Carrying a lower bound's operators from one geometry to the next: 5 electrons in 4 orbitals of CH₂=N···H···H with H1 2.31 Å from N and 0.78 Å from H6

The reacting complex CH₂=N···H···H, with H1 2.31 Å from N and 0.78 Å from H6, in a straight line. We keep 5 electrons in 4 localized ROHF/cc-pVDZ orbitals of the doublet, and freeze the other 12. Filled in the mean field: 1 = sp(N), 2 = σ(H1–H6). Half filled: 3 = p(N). Empty: 4 = σ*(H1–H6).

Let a_p and b_p remove an up and a down electron from orbital p, and E_pq = a_p†a_q + b_p†b_q. Then H = Σ h_pq E_pq + ½ Σ (pq|rs) (E_pq E_rs − δ_qr E_ps) is defined by these rounded integrals, with h_pq = h_qp and (pq|rs) = (qp|rs) = (rs|pq). Any others are set to zero. That can drop small repulsion integrals, apart from their mean field, which we add to h. With that and the rounding, this H is only a model of the active space. Energies are in millihartree.
h11 = −2420, h22 = −1824, h33 = −1992, h44 = −1176, h12 = −25, h13 = −47, h14 = 45, h23 = −30, h24 = −116, h34 = 31
(11|11) = 765, (11|22) = 209, (11|33) = 608, (11|44) = 225, (22|22) = 645, (22|33) = 199, (22|44) = 615, (33|33) = 634, (33|44) = 214, (44|44) = 633
(13|13) = 89, (14|14) = 5, (23|23) = 3, (24|24) = 158, (34|34) = 6
(11|12) = 6, (11|14) = −39, (11|23) = 19, (11|24) = 38, (11|34) = −35, (22|12) = −9, (22|13) = 25, (22|14) = 14, (22|23) = −24, (22|24) = 3, (22|34) = 22, (33|12) = 5, (33|14) = −27, (33|23) = 19, (33|24) = 35, (33|34) = −39, (44|12) = −7, (44|13) = 28, (44|14) = 14, (44|23) = −19, (44|24) = 9, (44|34) = 23
(12|13) = 4, (12|23) = 2, (12|24) = 7, (13|14) = −5, (13|23) = 2, (13|24) = 8, (14|23) = −2, (14|24) = −3, (14|34) = 4, (23|24) = 10, (23|34) = −3, (24|34) = −7

E₀ is the lowest energy of this finite-basis H for N↑ = 3 up and N↓ = 2 down electrons. Write u_p = a_p†a_p and d_p = b_p†b_p for the occupations. ⟨H⟩ is linear in the moments, the expectation values of normal-ordered products, which make up the reduced density matrices (RDMs). As H is real, we can take the state to be real, so that a product and its adjoint have the same moment. Minimizing ⟨H⟩ over all values of the moments that meet a chosen set of necessary conditions is a semidefinite program, and gives a lower bound (the variational 2-RDM method, or bootstrap).

The N-representability conditions that we impose are:
- Sum rules: ⟨(N↑ − 3)X⟩ = ⟨(N↓ − 2)X⟩ = 0, where X is 1, a_p†a_q or b_p†b_q.
- Box bounds: a product of occupations has a moment between 0 and 1, and any other moment is within ±0.5.
- ⟨A†A⟩ ≥ 0 for each single operator A that is a product of one or two creators or annihilators.
- The square O†O has ⟨O†O⟩ ≥ 0 for every real combination O of the operators in a chosen basis, so that their moment matrix ⟨A†B⟩ is positive semidefinite. It has a block for each way of changing N↑ and N↓: a†a (with b†b and 1), a†b, b†a, aa, ba, bb, a†a†, a†b†, b†b†, a, b, a† and b†. Complete blocks give the P (pair), Q (hole pair) and G (particle–hole) conditions.

This H is small enough to diagonalize, so we do that first. To make a trial state, we take the main kets of the exact lowest state, and optimize and round their amplitudes. This trial state, which we don't normalize, gives an upper bound. In its kets, pq creates the singlet pair a_p†b_q† + a_q†b_p†, pp creates a_p†b_p†, and a lone p creates a_p†.
ψ = 100|11 22 3⟩ − 11|11 44 3⟩ + |11 33 4⟩ + |24 33 1⟩
Its energy is U ≈ −6730.306, and its correlation energy, counted from its first ket, is 18.3. The orbitals hold 2.00, 1.98, 1.00 and 0.02 electrons. By the gap we mean U minus the lower bound, and by a gain or loss a rise or fall of the lower bound. We also solve with complete blocks beforehand, and use that bound and E₀ to judge our progress and decide when to stop.

We start with these operators in the basis:
Complete blocks: a†a†, a†b†, b†b†
The bound is then −6746.84.

At each step we look for single operators or small groups that would rule out the current minimizer, and shortlist them, mainly by cheap estimates that use ψ. We try each candidate by solving again, and keep the one that raises the bound most per operator. Those that we show or work through are picked afterwards: the winner, and a sample that favours large gains and violations. Choices are made before rounding, and ties or very near ties are broken arbitrarily. Gains, losses and computed bounds follow from the rounded gaps, so a very small gain or loss shows as zero. Moments, matrix entries, weights and other diagnostics are each rounded from unrounded values, so they can disagree in the last digits, or show as zero when small. Numbers are computed in floating point unless they are called proved. Proved bounds are rounded outwards, and the windows between them come from the printed numbers, as do percentages. By the minimizer we mean the optimal moments, taken near their analytic centre if they aren't unique.

The dual solution is a certificate: it writes ⟨H⟩ as the bound plus nonnegative terms, such as weighted squares. A term's slack is its value in ψ, so the slacks add up to the gap and show where the bound, or ψ, falls short. In a tight certificate, an operator's square can therefore have a large weight only if the operator nearly annihilates ψ. A certificate's split into squares isn't unique, so squares that we quote in different places can come from different splits. If a square averages to −v at the minimizer, forcing it up to zero should raise the bound by about kv²/2, where k is its stiffness. A new operator often gains more than that, since it allows other squares too. One extra solve gives the stiffness of every square: 1/k = gᵀ(∇²Φ)⁻¹g, where g is the gradient of that average with respect to the independent moments, and Φ = −μ Σ log det is the interior-point solver's barrier, summed over the blocks and scalar inequalities, at the central path's point with μ = gap/200.

Step 1. The gap is 16.53. We try 22 candidates, and show 8.
(a) The minimizer has ⟨d4a2†a4⟩ = 0.08 (0.00 in ψ; coefficient 18 in ⟨H⟩, counting every term with this moment) and ⟨d4a3†a4⟩ = −0.08 (0.00 in ψ; coefficient 46 in ⟨H⟩). For A = a4†b4, B = a2†b4, C = a3†b4 and D = a4†b2,
⟨A†A⟩ = ⟨d4⟩ − ⟨u4d4⟩ = 0
⟨A†B⟩ = −⟨d4a2†a4⟩ = −0.08, ⟨B†B⟩ = ⟨d4⟩ − ⟨u2d4⟩ = 0.01
⟨A†C⟩ = −⟨d4a3†a4⟩ = 0.08, ⟨B†C⟩ = −⟨d4a2†a3⟩ = 0.00, ⟨C†C⟩ = ⟨d4⟩ − ⟨u3d4⟩ = 0
⟨A†D⟩ = ⟨b2†b4⟩ − ⟨u4b2†b4⟩ = 0.04, ⟨B†D⟩ = −⟨a2†b2†b4a4⟩ = 0.14, ⟨C†D⟩ = −⟨a3†b2†b4a4⟩ = −0.06, ⟨D†D⟩ = ⟨d2⟩ − ⟨u4d2⟩ = 0.97
So O = A + 0.8B − 0.7C − 0.2D has ⟨O†O⟩ = −0.27, against 0.012 in ψ.
Adding a2†b4, a3†b4, a4†b2 and a4†b4 would give the enlarged matrix the lowest eigenvalue −0.12, whose eigenvector's square has stiffness 1600, which suggests a gain of 12. They gain 11.22.
(b) The minimizer has ⟨d4a2†a4⟩ = 0.08 (0.00 in ψ; coefficient 18 in ⟨H⟩), ⟨d4a3†a4⟩ = −0.08 (0.00 in ψ; coefficient 46 in ⟨H⟩), ⟨d4⟩ = 0.01, ⟨u2d4⟩ = 0, ⟨u3d4⟩ = 0.01, ⟨u4d4⟩ = 0.01 and ⟨d4a2†a3⟩ = 0.00. For O = a4†b4 + 0.7 a2†b4 − 0.7 a3†b4,
⟨O†O⟩ = [⟨d4⟩ − ⟨u4d4⟩] + 0.49[⟨d4⟩ − ⟨u2d4⟩] + 0.49[⟨d4⟩ − ⟨u3d4⟩] − 1.4⟨d4a2†a4⟩ + 1.4⟨d4a3†a4⟩ + 0.98⟨d4a2†a3⟩ = 0.00 + 0.00 + 0.00 − 0.11 − 0.11 + 0.00 = −0.22, against 0.006 in ψ.
Adding a2†b4, a3†b4 and a4†b4 would give eigenvalue −0.11 and stiffness 1800, so we expect 11. They gain 7.90.
Gains from other candidates: a3†a4 and d4 → 4.71; a3†b3 and a4†b3 → 5.11; a3†b4 and a4†b4 → 5.12; b4a2, b4a3 and b4a4 → 7.28; b4a2, b3a4 and b4a4 → 4.66; b4a2 and b4a4 → 2.89.
We keep a2†b4, a3†b4, a4†b2 and a4†b4. To see why a2†b4 and a4†b2 go together, note that a2†b4|11 44 3⟩ = −a4†b2|11 22 3⟩. These kets have amplitudes −11 and 100 in ψ, so they cancel in a2†b4 − 0.11 a4†b2. Its square averages to 0 in ψ, against 0.012 for a2†b4 alone. The new certificate has a4†b2 in the square of a2†b4 − 0.12 a4†b2 + 0.07 a4†b4 − 0.04 a3†b4, with weight 715, and its cross terms with a4†b2 supply 174 of the coefficient 316 of ⟨a2†b2†b4a4⟩ in ⟨H⟩.

Step 2. The gap is 5.31. We try 22 candidates, and show 10.
Terms with most slack, taking at most one from each block: the square of a1†b4† − 0.5 a2†b3† + 0.38 a2†b2† + 0.24 a3†b3† + … with weight 134 has 2.4.
(a) The minimizer has ⟨a2†b3†b4a4⟩ = 0.11 (0.00 in ψ; coefficient −14 in ⟨H⟩), ⟨u4⟩ = 0.02, ⟨d3⟩ = 0.01, ⟨u2u4⟩ = 0.00 and ⟨d3d4⟩ = 0.00. For O = b4†b3 − 0.9 a2†a4,
⟨O†O⟩ = [⟨d3⟩ − ⟨d3d4⟩] + 0.81[⟨u4⟩ − ⟨u2u4⟩] − 1.8⟨a2†b3†b4a4⟩ = 0.010 + 0.016 − 0.198 = −0.172, against 0.010 in ψ.
Adding a2†a4 and b4†b3 would give eigenvalue −0.10 and stiffness 1100, so we expect 5.5, except that a gain can't exceed the gap. They gain 1.35.
(b) The minimizer has ⟨d4⟩ = 0.01, ⟨u2d4⟩ = 0.00 and ⟨u4d3⟩ = 0.01. For O = a4†b3 + 0.9 a2†b4,
⟨O†O⟩ = [⟨d3⟩ − ⟨u4d3⟩] + 0.81[⟨d4⟩ − ⟨u2d4⟩] − 1.8⟨a2†b3†b4a4⟩ = 0.000 + 0.008 − 0.198 = −0.190, against 0.010 in ψ.
Adding a4†b3 would give eigenvalue −0.11 and stiffness 1100, so we expect 6.7, except that a gain can't exceed the gap. It gains 1.89.
Gains from other candidates: a1†a4 and d3 → 1.65; a3†a4 and b3†b4 → 0.26; a1†b2 → 1.81; a1†b3 → 0.60; a1†b4 → 1.81; b3a1 and b3a4 → 1.32; b4a1 and b4a4 → 0.70; b3a2 and b4a4 → 1.36.
We keep a4†b3, which moves an electron from p(N) to σ*(H1–H6) and flips its spin.

In tables, O combines the new operators, and perhaps some already in the basis, so that its square has a negative average at the minimizer.

Steps 3 to 7, showing only what we keep:
step | gap | add | O | ⟨O†O⟩ | in ψ | gain
3 | 3.42 | a1†b3 | a1†b3 + a4†b3 | −0.077 | 0.0001 | 1.70
4 | 1.715 | a3†b3 | a3†b3 − a4†b4 | −0.042 | 0.0001 | 0.179
5 | 1.536 | a2†a4, b1†b3, b4†b2 | a2†a4 + b1†b3 + 0.2 b4†b2 | −0.016 | 0.0066 | 0.515
6 | 1.021 | a2†b3 | a4†b4 + 0.9 a2†b3 | −0.026 | 0.0003 | 0.148
7 | 0.873 | a4†a2, b2†b4, b3†b1 | b2†b4 + 0.8 b1†b3 + 0.1 a4†a2 + 0.04 b3†b1 | −0.010 | 0.0013 | 0.421

With 14 operators added, the gap is 0.452. We stop here, and accept this gap against the 0.251 that complete blocks would leave. We try removing each operator in turn, and drop b3†b4†, which adds little. The gap is then 0.460.

The sum-of-squares certificate for the conditions that we chose, rounded to rational numbers and verified in exact arithmetic, proves E₀ ≥ −6730.766. These are some of its main squares:
weight | operator | slack
500 | a2†b4 − 0.12 a4†b2 − 0.08 a3†b4 + 0.07 a2†b3 + … | 0.024
309 | b2†b4 + 0.64 a2†a4 + 0.12 a4†a2 + 0.07 b4†b2 + … | 0.032
205 | b2†b4† + 0.18 b1†b4† − 0.17 b1†b2† + 0.14 b2†b3† | 0.003
27 | b1†b3 + 0.8 a2†a4 + 0.11 b4†b2 + … | 0.003
Since a2†b4 takes an electron from the nearly empty σ*(H1–H6), it nearly annihilates ψ, and its square averages to only 0.012 there.
Note that b2†b4|11 44 3⟩ = a4†a2|11 22 3⟩. These kets have amplitudes −11 and 100 in ψ, so they cancel in b2†b4 + 0.11 a4†a2. Its square averages to 0.00010 in ψ, against 0.012 for b2†b4 alone.
Since b2†b4† puts an electron into the nearly full σ(H1–H6), it nearly annihilates ψ, and its square averages to only 0.0001 there.

With the trial state, we have proved −6730.766 ≤ E₀ ≤ −6730.305, a window of 0.461, or 2.5% of ψ's correlation energy. Our earlier diagonalization gave E₀ ≈ −6730.551, so the lower bound is off by 0.215 and the upper by 0.246.

The next geometry: 5 electrons in 4 orbitals of CH₂=N···H···H with H1 1.25 Å from N and 1.01 Å from H6. The orbitals are now 1 = sp(N), 2 = σ(N–H1–H6), 3 = p(N) − s(H6), 4 = σ*(N–H1–H6). We number each geometry's orbitals to match the last as well as we can, by their names, integrals and mean-field density, and carry each operator over by those numbers. H now has these integrals:
h11 = −2599, h22 = −2269, h33 = −1956, h44 = −1582, h12 = −237, h13 = −44, h14 = −151, h23 = −291, h24 = 81, h34 = −232
(11|11) = 750, (11|22) = 394, (11|33) = 450, (11|44) = 436, (22|22) = 534, (22|33) = 431, (22|44) = 554, (33|33) = 440, (33|44) = 451, (44|44) = 608
(12|12) = 31, (13|13) = 59, (14|14) = 37, (23|23) = 134, (24|24) = 119, (34|34) = 101
(11|12) = 33, (11|13) = −43, (11|14) = 86, (11|23) = 146, (11|24) = 20, (11|34) = 126, (22|12) = 34, (22|13) = 52, (22|14) = 6, (22|23) = −9, (22|24) = −72, (22|34) = −7, (33|12) = 15, (33|13) = 12, (33|14) = 22, (33|23) = 38, (33|24) = 25, (33|34) = 34, (44|12) = 41, (44|13) = 53, (44|14) = 14, (44|23) = 4, (44|24) = −80
(12|13) = 29, (12|14) = 21, (12|23) = 29, (12|24) = −20, (12|34) = 20, (13|14) = 12, (13|23) = −22, (13|24) = −9, (13|34) = −22, (14|23) = 39, (14|24) = 12, (14|34) = 37, (23|24) = −6, (23|34) = 105, (24|34) = −2

As before, we first diagonalize H, solve with complete blocks, and make a trial state:
ψ = 500|11 22 3⟩ − 40|11 44 3⟩ + 32|11 34 2⟩ − 27|11 23 4⟩ + 17|14 33 2⟩ − 15|11 33 2⟩ + 9|13 22 4⟩ + 8|22 44 1⟩ − 8|22 44 3⟩ − 7|11 22 4⟩ − 6|22 34 1⟩ − 3|11 33 4⟩ − 3|33 44 1⟩ + 2|23 44 1⟩ + |33 44 2⟩
Its energy is U ≈ −7358.296, and its correlation energy, counted from its first ket, is 33. The orbitals hold 2.00, 1.96, 1.00 and 0.04 electrons.

With the same 41 operators, the bound is −7369.25 and the gap is 10.95. This is what removing some of them would lose, for the last H and for this one:
operator | loss before | loss now
b2†b4 | 0.331 | 9.60
a2†b3 | 0.140 | 0.25
a1†a4† | 8.00 | 29.0
a2†a4† | 2.000 | 19.0
a4†b1† | 35.7 | 218.3
b1†b4† | 0.113 | 77.4
b2†b3† | 1.146 | 9.00

Step 1. The gap is 10.95. We try 41 candidates, and show 8.
Terms with most slack: the square of a1†b3† + 0.68 a3†b1† + 0.5 a1†b1† + 0.32 a4†b1† + … with weight 391 has 4.1; the square of b2†b4 + 0.39 a2†a4 − 0.11 b3†b1 + 0.07 a4†a2 + … with weight 287 has 2.3; the square of b1†b3† − 0.41 b2†b4† + 0.2 b2†b3† − 0.17 b1†b4† + … with weight 256 has 1.2.
(a) The minimizer has ⟨b2†b4⟩ = −0.098 (−0.066 in ψ; coefficient 162 in ⟨H⟩) and ⟨d1⟩ = 0.980 (0.997 in ψ). For A = a4†b4, B = a2†b1, C = a4†b3 and D = a4†b2,
⟨A†A⟩ = ⟨d4⟩ − ⟨u4d4⟩ = 0.0097
⟨A†B⟩ = −⟨a2†b4†b1a4⟩ = −0.0034, ⟨B†B⟩ = ⟨d1⟩ − ⟨u2d1⟩ = 0.0075
⟨A†C⟩ = ⟨b3†b4⟩ − ⟨u4b3†b4⟩ = −0.0028, ⟨B†C⟩ = −⟨a2†b3†b1a4⟩ = 0.0059, ⟨C†C⟩ = ⟨d3⟩ − ⟨u4d3⟩ = 0.015
⟨A†D⟩ = ⟨b2†b4⟩ − ⟨u4b2†b4⟩ = −0.095, ⟨B†D⟩ = −⟨a2†b2†b1a4⟩ = −0.006, ⟨C†D⟩ = ⟨b2†b3⟩ − ⟨u4b2†b3⟩ = 0.044, ⟨D†D⟩ = ⟨d2⟩ − ⟨u4d2⟩ = 0.96
So O = A + 0.6B − 0.3C + 0.1D has ⟨O†O⟩ = −0.0035, against 0.0038 in ψ.
Adding a2†b1 would give eigenvalue −0.0043 and stiffness 43000, so we expect 0.40. It gains 0.81.
(b) The minimizer has ⟨d2b1†b3⟩ = −0.04 (0.00 in ψ; coefficient 46 in ⟨H⟩) and ⟨b1†b2†b4b3⟩ = 0.12 (0.03 in ψ; coefficient −96 in ⟨H⟩). For A = b1†b2†, B = b2†b3† and C = b3†b4†,
⟨A†A⟩ = 1 − ⟨d1⟩ − ⟨d2⟩ + ⟨d1d2⟩ = 0.003
⟨A†B⟩ = ⟨b1†b3⟩ − ⟨d2b1†b3⟩ = 0.003, ⟨B†B⟩ = 1 − ⟨d2⟩ − ⟨d3⟩ + ⟨d2d3⟩ = 0.02
⟨A†C⟩ = ⟨b1†b2†b4b3⟩ = 0.120, ⟨B†C⟩ = ⟨b2†b4⟩ − ⟨d3b2†b4⟩ = −0.10, ⟨C†C⟩ = 1 − ⟨d3⟩ − ⟨d4⟩ + ⟨d3d4⟩ = 0.95
So O = A − 0.6B − 0.2C has ⟨O†O⟩ = −0.027, against 0.018 in ψ.
Adding b3†b4† would give eigenvalue −0.033 and stiffness 3900, so we expect 2.1. It gains 3.07.
Gains from other candidates: u1 → 2.04; d1 → 2.38; a1†b4 → 1.80; a4†b1 → 2.47; b2b1, b4b1 and b4b3 → 1.98; b2b1 and b4b3 → 1.14.
We keep b3†b4†, which puts a pair into p(N) − s(H6) and σ*(N–H1–H6). The new certificate has b3†b4† in the square of b1†b2† + 0.35 b1†b3† + 0.26 b1†b4† − 0.11 b3†b4† + …, with weight 200, and its cross terms with b3†b4† supply −42 of the coefficient −96 of ⟨b1†b2†b4b3⟩ in ⟨H⟩.

Step 2. The gap is 7.88. We try 37 candidates, and show 8.
Terms with most slack: the square of a1†b3† + 0.62 a3†b1† + 0.47 a1†b1† + 0.2 a2†b1† + … with weight 466 has 3.4; the square of b1†b3† + 0.82 b1†b2† − 0.29 b2†b4† + 0.22 b2†b3† + … with weight 178 has 0.9.
(a) The minimizer has ⟨a1†b3†b4a4⟩ = −0.046 (0.00 in ψ; coefficient 74 in ⟨H⟩), ⟨u4⟩ = 0.028, ⟨d3⟩ = 0.03, ⟨u1u4⟩ = 0.024 and ⟨d3d4⟩ = 0.01. For O = a1†a4 + 0.9 b4†b3,
⟨O†O⟩ = [⟨u4⟩ − ⟨u1u4⟩] + 0.81[⟨d3⟩ − ⟨d3d4⟩] + 1.8⟨a1†b3†b4a4⟩ = 0.004 + 0.016 − 0.083 = −0.063, against 0.015 in ψ.
Adding a1†a4 and b4†b3 would give eigenvalue −0.037 and stiffness 1800, so we expect 1.2. They gain 1.45, and separately they gain 0.03 and 0.03.
(b) The minimizer has ⟨b1†b2†b4b3⟩ = 0.10 (0.03 in ψ; coefficient −96 in ⟨H⟩). For A = b2†b4, B = d1, C = b3†b1 and D = a4†a2,
⟨A†A⟩ = ⟨d4⟩ − ⟨d2d4⟩ = 0.0166
⟨A†B⟩ = ⟨d1b2†b4⟩ = −0.074, ⟨B†B⟩ = ⟨d1⟩ = 0.98
⟨A†C⟩ = ⟨b1†b2†b4b3⟩ = 0.102, ⟨B†C⟩ = 0, ⟨C†C⟩ = ⟨d1⟩ − ⟨d1d3⟩ = 0.97
⟨A†D⟩ = ⟨a2†b2†b4a4⟩ = −0.072, ⟨B†D⟩ = ⟨d1a2†a4⟩ = 0.05, ⟨C†D⟩ = ⟨a2†b3†b1a4⟩ = 0.00, ⟨D†D⟩ = ⟨u2⟩ − ⟨u2u4⟩ = 0.97
So O = A + 0.1B − 0.1C + 0.07D has ⟨O†O⟩ = −0.0037, against 0.0060 in ψ.
Adding d1 would give eigenvalue −0.0052 and stiffness 69000, so we expect 0.93. It gains 0.71.
(c) The minimizer has ⟨d4⟩ = 0.02, ⟨u1d4⟩ = 0.02 and ⟨u4d3⟩ = 0.02. For O = a1†b4 − 0.9 a4†b3,
⟨O†O⟩ = [⟨d4⟩ − ⟨u1d4⟩] + 0.81[⟨d3⟩ − ⟨u4d3⟩] + 1.8⟨a1†b3†b4a4⟩ = 0.000 + 0.008 − 0.083 = −0.075, against 0.0019 in ψ.
Adding a1†b4 would give eigenvalue −0.042 and stiffness 1800, so we expect 1.6. It gains 1.64.
Gains from other candidates: a1†a3 → 0.16; a1†b2 → 1.19; a3†b1 → 0.23; a4†b1 → 0.99; b3a1 and b4a4 → 0.73.
We keep a1†b4, which moves an electron from σ*(N–H1–H6) to sp(N) and flips its spin.

Step 3. The gap is 6.24. We try 38 candidates, and show 9.
add | lowest eigenvector of the enlarged matrix | eigenvalue −v | eigenvector's square in ψ | k | kv²/2 | gain
u1 | 0.9 b2†b4 − 0.4 a2†a4 + 0.1 b1†b3 + 0.08 u1 + … | −0.0050 | 0.0050 | 72000 | 0.90 | 0.72
a3†a4 | 0.9 b2†b4 + 0.3 a2†a4 + 0.3 a3†a4 − 0.1 b3†b1 + … | −0.0012 | 0.0063 | 43000 | 0.03 | 0.16
a3†a4, b1†b4, b3†b2 | 0.7 a3†a4 + 0.6 b1†b4 + 0.4 b2†b4 + 0.1 b3†b2 + … | −0.0076 | 0.0038 | 14000 | 0.40 | 1.22
d1 | 0.9 b2†b4 − 0.4 a2†a4 + 0.1 b1†b3 + 0.08 d1 + … | −0.0052 | 0.0049 | 75000 | 1.0 | 0.78
d2 | 0.9 b2†b4 − 0.4 a2†a4 + 0.1 b1†b3 + 0.08 d2 + … | −0.0053 | 0.0049 | 69000 | 1.0 | 0.77
b2†b3, b4†b1 | 0.6 b1†b3 + 0.5 b2†b4 + 0.4 b2†b3 − 0.4 a2†a4 + … | −0.0035 | 0.0072 | 65000 | 0.40 | 0.42
a2†b2 | 0.6 a2†b2 + 0.5 a4†b3 − 0.5 a3†b4 + 0.2 a4†b4 + … | −0.00065 | 0.00060 | 90000 | 0.02 | 0.07
a3†b2 | 0.8 a4†b4 − 0.5 a3†b2 − 0.2 a2†b3 + 0.1 a2†b4 + … | −0.00076 | 0.0020 | 20000 | 0.01 | 0.03
a4†b1 | 0.6 a3†b4 − 0.5 a3†b3 + 0.4 a1†b4 − 0.08 a4†b1 + … | −0.0049 | 0.0020 | 57000 | 0.68 | 1.40
We keep a4†b1, which moves an electron from sp(N) to σ*(N–H1–H6) and flips its spin.

Steps 4 to 8, showing only what we keep:
step | gap | add | O | ⟨O†O⟩ | in ψ | gain
4 | 4.84 | d2 | b2†b4 − 0.1 b3†b1 + 0.07 a4†a2 + 0.07 d2 | −0.0040 | 0.0045 | 0.74
5 | 4.10 | a3†b1 | a4†b4 + 0.4 a3†b1 + 0.06 a4†b2 | −0.0018 | 0.00048 | 0.41
6 | 3.69 | a3†a4, b1†b4, b3†b2 | b1†b4 + 0.9 a3†a4 + 0.2 b3†b2 | −0.011 | 0.0050 | 1.71
7 | 1.976 | b4†b1 | a3†a4 + 0.5 b1†b4 + 0.15 b3†b2 + 0.04 b4†b1 − 0.03 b3†b1 | −0.0015 | 0.0011 | 0.414
8 | 1.562 | b2†b3 | a3†a4 + 0.6 b1†b4 + 0.2 b2†b3 + 0.15 b3†b2 + 0.04 b4†b1 − 0.03 b3†b1 | −0.00077 | 0.0019 | 0.223

With 10 operators added, the gap is 1.339. We stop here to keep the program small. We try removing each operator in turn, and drop b2†b3†, which adds little. The gap is then 1.345.

The sum-of-squares certificate for the conditions that we chose, rounded to rational numbers and verified in exact arithmetic, proves E₀ ≥ −7359.641. These are some of its main squares:
weight | operator | slack
599 | a2†b4 + 0.4 a1†b3 − 0.09 a3†b4 − 0.09 a2†b3 + … | 0.01
489 | a4†b4 + 0.37 a3†b1 − 0.18 a3†b3 − 0.1 a1†b3 + … | 0.05
442 | a2†b2† + 0.3 a3†b3† + 0.17 a2†b1† + 0.13 a1†b2† + … | 0.004
407 | a3†a4 + 0.52 b1†b4 + 0.22 a2†a4 + 0.17 b2†b4 + … | 0.42

With the trial state, we have proved −7359.641 ≤ E₀ ≤ −7358.296, a window of 1.345, or 4.1% of ψ's correlation energy. Our earlier diagonalization gave E₀ ≈ −7358.357, so the lower bound is off by 1.284 and the upper by 0.061.

The next geometry: 5 electrons in 4 orbitals of CH₂=N···H···H with H1 1.03 Å from N and 2.07 Å from H6. The orbitals are now 1 = sp(N), 2 = σ(H1–N), 3 = s(H6), 4 = σ*(H1–N). H now has these integrals:
h11 = −2444, h22 = −2766, h33 = −1276, h44 = −1779, h12 = −196, h13 = −12, h14 = 77, h23 = 63, h24 = 264, h34 = −109
(11|11) = 747, (11|22) = 516, (11|33) = 164, (11|44) = 500, (22|22) = 760, (22|33) = 220, (22|44) = 677, (33|33) = 625, (33|44) = 245, (44|44) = 664
(12|12) = 32, (14|14) = 33, (23|23) = 4, (24|24) = 169, (34|34) = 11
(11|12) = 32, (11|13) = 15, (11|23) = −26, (11|24) = −140, (11|34) = 30, (22|12) = 25, (22|13) = 4, (22|14) = −41, (22|23) = −33, (22|24) = −47, (22|34) = 34, (33|13) = −12, (33|14) = −11, (33|23) = 19, (33|24) = 35, (33|34) = −49, (44|12) = 16, (44|13) = 3, (44|14) = −34, (44|23) = −23, (44|24) = −15, (44|34) = 31
(12|13) = −2, (12|14) = −25, (12|23) = −2, (12|24) = −16, (13|14) = 4, (13|24) = −5, (13|34) = 2, (14|24) = −7, (23|24) = 14, (23|34) = −3, (24|34) = −8

As before, we first diagonalize H, solve with complete blocks, and make a trial state:
ψ = 500|11 22 3⟩ − 46|11 44 3⟩ − 10|22 44 3⟩ − 7|12 44 3⟩ + 6|11 33 4⟩ + 4|22 33 1⟩ − 3|11 34 2⟩ − 3|11 44 2⟩ − 3|24 33 1⟩ − 2|11 33 2⟩ + 2|22 33 4⟩ + 2|22 34 1⟩ − |14 33 2⟩
Its energy is U ≈ −7441.770, and its correlation energy, counted from its first ket, is 16.8. The orbitals hold 2.00, 1.98, 1.00 and 0.02 electrons.

With the same 50 operators, the bound is −7441.909 and the gap is 0.139. This is what removing some of them would lose, for the last H and for this one:
operator | loss before | loss now
a1†b3 | 2.59 | 0.008
a3†b1 | 0.997 | 0.018
a3†b4 | 15.13 | 0.149
a4†b1 | 1.086 | 0.369
a1†a2† | 48.0 | 5.00
a2†a3† | 29.0 | 5.00
a2†a4† | 18.99 | 0.000
a1†b1† | 249.3 | 107.3
a3†b4† | 36.7 | 30.0

We add nothing here, and accept this gap against the 0.018 that complete blocks would leave. We try removing each operator in turn, and drop a1†a3†, which adds little. The gap is then 0.139.

The sum-of-squares certificate for the conditions that we chose, rounded to rational numbers and verified in exact arithmetic, proves E₀ ≥ −7441.910. These are some of its main squares:
weight | operator | slack
1146 | a1†b4 + 0.09 a2†b4 + 0.07 a1†b3 + … | 0.001
730 | a2†b4 + 0.23 a3†b4 − 0.09 a4†b2 + 0.06 a4†b4 + … | 0.001
546 | a2†a4 + 0.38 b2†b4 − 0.27 a3†a4 + 0.18 b1†b4 + … | 0.017
500 | a2†b2† + 0.16 a2†b1† − 0.16 a4†b2† + 0.09 a4†b4† + … | 0.001
Note that a2†b4|11 44 3⟩ = −a4†b2|11 22 3⟩. These kets have amplitudes −46 and 500 in ψ, so they cancel in a2†b4 − 0.092 a4†b2. Its square averages to 0.00019 in ψ, against 0.0086 for a2†b4 alone.

With the trial state, we have proved −7441.910 ≤ E₀ ≤ −7441.770, a window of 0.140, or 0.83% of ψ's correlation energy. Our earlier diagonalization gave E₀ ≈ −7441.788, so the lower bound is off by 0.122 and the upper by 0.018.

Here is a summary, with the gap that each H has if we give it the final basis, or complete blocks:
H1–N minus H1–H6 in Å | gap at first | added | dropped | kept | gap then | with the final basis | with complete blocks
1.53 | 16.53 | 14 | 1 | 41 | 0.460 | 2.355 | 0.251
0.24 | 10.95 | 10 | 1 | 50 | 1.345 | 20.34 | 0.074
−1.04 | 0.139 | 0 | 1 | 49 | 0.139 | 0.139 | 0.018